Bounds on ⟨1/r₁₂⟩ and ⟨1/r₂⟩ in the lowest D state of charges −2, −1, +6 with masses 4, 1, ∞

Particles 1, 2 and 3 have charges −2, −1, +6 and masses 4, 1, ∞, and move in continuous space. With ħ = 1,
H = p₁²/8 + p₂²/2 − 12/r₁ − 6/r₂ + 2/r₁₂,
where r₁ and r₂ are measured from particle 3.
The D sector has L = 2 and even parity. Enclose ⟨1/r₁₂⟩ and ⟨1/r₂⟩ in the lowest D state of the exact problem.

Bounds and intervals are rounded outwards (lower ends down, upper ends up). Percentages come from the printed bounds.

Let E(h) be the sector's lowest level for H + hO. The exact state of H is a trial function for it, so E(h) ≤ E(0) + h⟨O⟩, and for h > 0
(E(h) − E(0))/h ≤ ⟨O⟩ ≤ (E(0) − E(−h))/h.
Both sides need lower bounds on E(±h), but only an upper bound on E(0), which Rayleigh–Ritz gives. The lower bounds are Temple's E ≥ ⟨H⟩ − σ²/(ρ − ⟨H⟩), with σ² the variance of Lehmann's optimal function. The number ρ bounds the second level of H ± hO from below. It comes from a comparison atom with a fixed centre, by Bazley's projection, which replaces 1/r₁₂ by the inverse of the matrix of r₁₂ on a few hydrogenic states. If each energy is enclosed to within δ, then for small h the interval's width is about |E″|h + 2δ/h, and the two errors balance at h = √(2δ/|E″|).

O = 1/r₁₂ in the D state. The functions are
ψ = [w₂²P(Ω) + w₁w₂P(Ω − 2) + w₁²P(Ω − 4)] exp(−48r₁ − 1.7r₂) + [w₂²P(Ω − 1) + w₁w₂P(Ω − 2)] exp(−48r₁ − 4.9r₂) + [w₂²P(Ω − 2) + w₁w₂P(Ω − 3)] exp(−48r₁ − 14r₂),
where wⱼ = xⱼ + iyⱼ, and each P(n) is any polynomial of degree n in r₁, r₂, r₁₂ (absent for n < 0).
h | ⟨O⟩ at Ω = 2 (17 terms, 0.1 s) | ⟨O⟩ at Ω = 3 (43 terms, 0.5 s) | ⟨O⟩ at Ω = 5 (165 terms, 10 s)
0.2 | [0.431, 0.457] | [0.433, 0.456] | [0.433, 0.456]
0.06 | [0.436, 0.452] | [0.4410, 0.4479] | [0.4411, 0.4478]
0.02 | [0.431, 0.458] | [0.4430, 0.4459] | [0.4433, 0.4456]
0.006 | [0.403, 0.485] | [0.4431, 0.4458] | [0.44410, 0.44479]
0.002 | [0.32, 0.57] | [0.4415, 0.4474] | [0.44430, 0.44459]
0.0006 | [0.04, 0.85] | [0.435, 0.454] | [0.44431, 0.44458]
At h = −0.0006, H + hO = 0.125p₁² + 0.5p₂² − 12/r₁ − 6/r₂ + 1.9994/r₁₂. Without the repulsion its second level is 1s4d at −289.1250, and projecting on 9 states gives −288.5039, which rounds down to ρ = −288.504. The last column's entry at h = 0.0006 comes from E(−0.0006) ≥ −288.889156564, E(0) ≤ −288.888889821 and E(0.0006) ≥ −288.888623231, and the others likewise from bounds that aren't shown. The Ritz functions themselves give ⟨O⟩ = 0.44510, 0.44446 and 0.44444, uncertified. Second differences of Ritz values give |E″| ≈ 0.11, so the balance predicts h ≈ 0.066 at Ω = 2 (δ = 2.4e-4), h ≈ 0.010 at Ω = 3 (δ = 5.6e-6) and h ≈ 0.0010 at Ω = 5 (δ = 5.6e-8).

O = 1/r₂ in the D state.
h | ⟨O⟩ at Ω = 2 (17 terms, 0.1 s) | ⟨O⟩ at Ω = 3 (43 terms, 0.5 s) | ⟨O⟩ at Ω = 5 (165 terms, 10 s)
0.2 | [0.431, 0.457] | [0.433, 0.456] | [0.433, 0.456]
0.06 | [0.436, 0.452] | [0.4410, 0.4479] | [0.4411, 0.4478]
0.02 | [0.431, 0.458] | [0.4430, 0.4459] | [0.4433, 0.4456]
0.006 | [0.403, 0.485] | [0.4431, 0.4458] | [0.44410, 0.44479]
0.002 | [0.32, 0.57] | [0.4415, 0.4474] | [0.44430, 0.44459]
0.0006 | [0.04, 0.85] | [0.435, 0.454] | [0.44431, 0.44458]
At h = −0.0006, H + hO = 0.125p₁² + 0.5p₂² − 12/r₁ − 6.0006/r₂ + 2/r₁₂. Without the repulsion its second level is 1s4d at −289.1252, and projecting on 9 states gives −288.5039, which rounds down to ρ = −288.504. The last column's entry at h = 0.0006 comes from E(−0.0006) ≥ −288.889156565, E(0) ≤ −288.888889821 and E(0.0006) ≥ −288.888623231, and the others likewise from bounds that aren't shown. The Ritz functions themselves give ⟨O⟩ = 0.44510, 0.44446 and 0.44445, uncertified. Second differences of Ritz values give |E″| ≈ 0.11, so the balance predicts h ≈ 0.066 at Ω = 2 (δ = 2.4e-4), h ≈ 0.010 at Ω = 3 (δ = 5.6e-6) and h ≈ 0.0010 at Ω = 5 (δ = 5.6e-8).

What follows, from the best two ends in each table.
0.44431 ≤ ⟨1/r₁₂⟩ ≤ 0.44458, a width of 0.061% of its midpoint. By Jensen's inequality ⟨r₁₂⟩ ≥ 2.24.
0.44431 ≤ ⟨1/r₂⟩ ≤ 0.44458, a width of 0.061% of its midpoint. By Jensen's inequality ⟨r₂⟩ ≥ 2.24.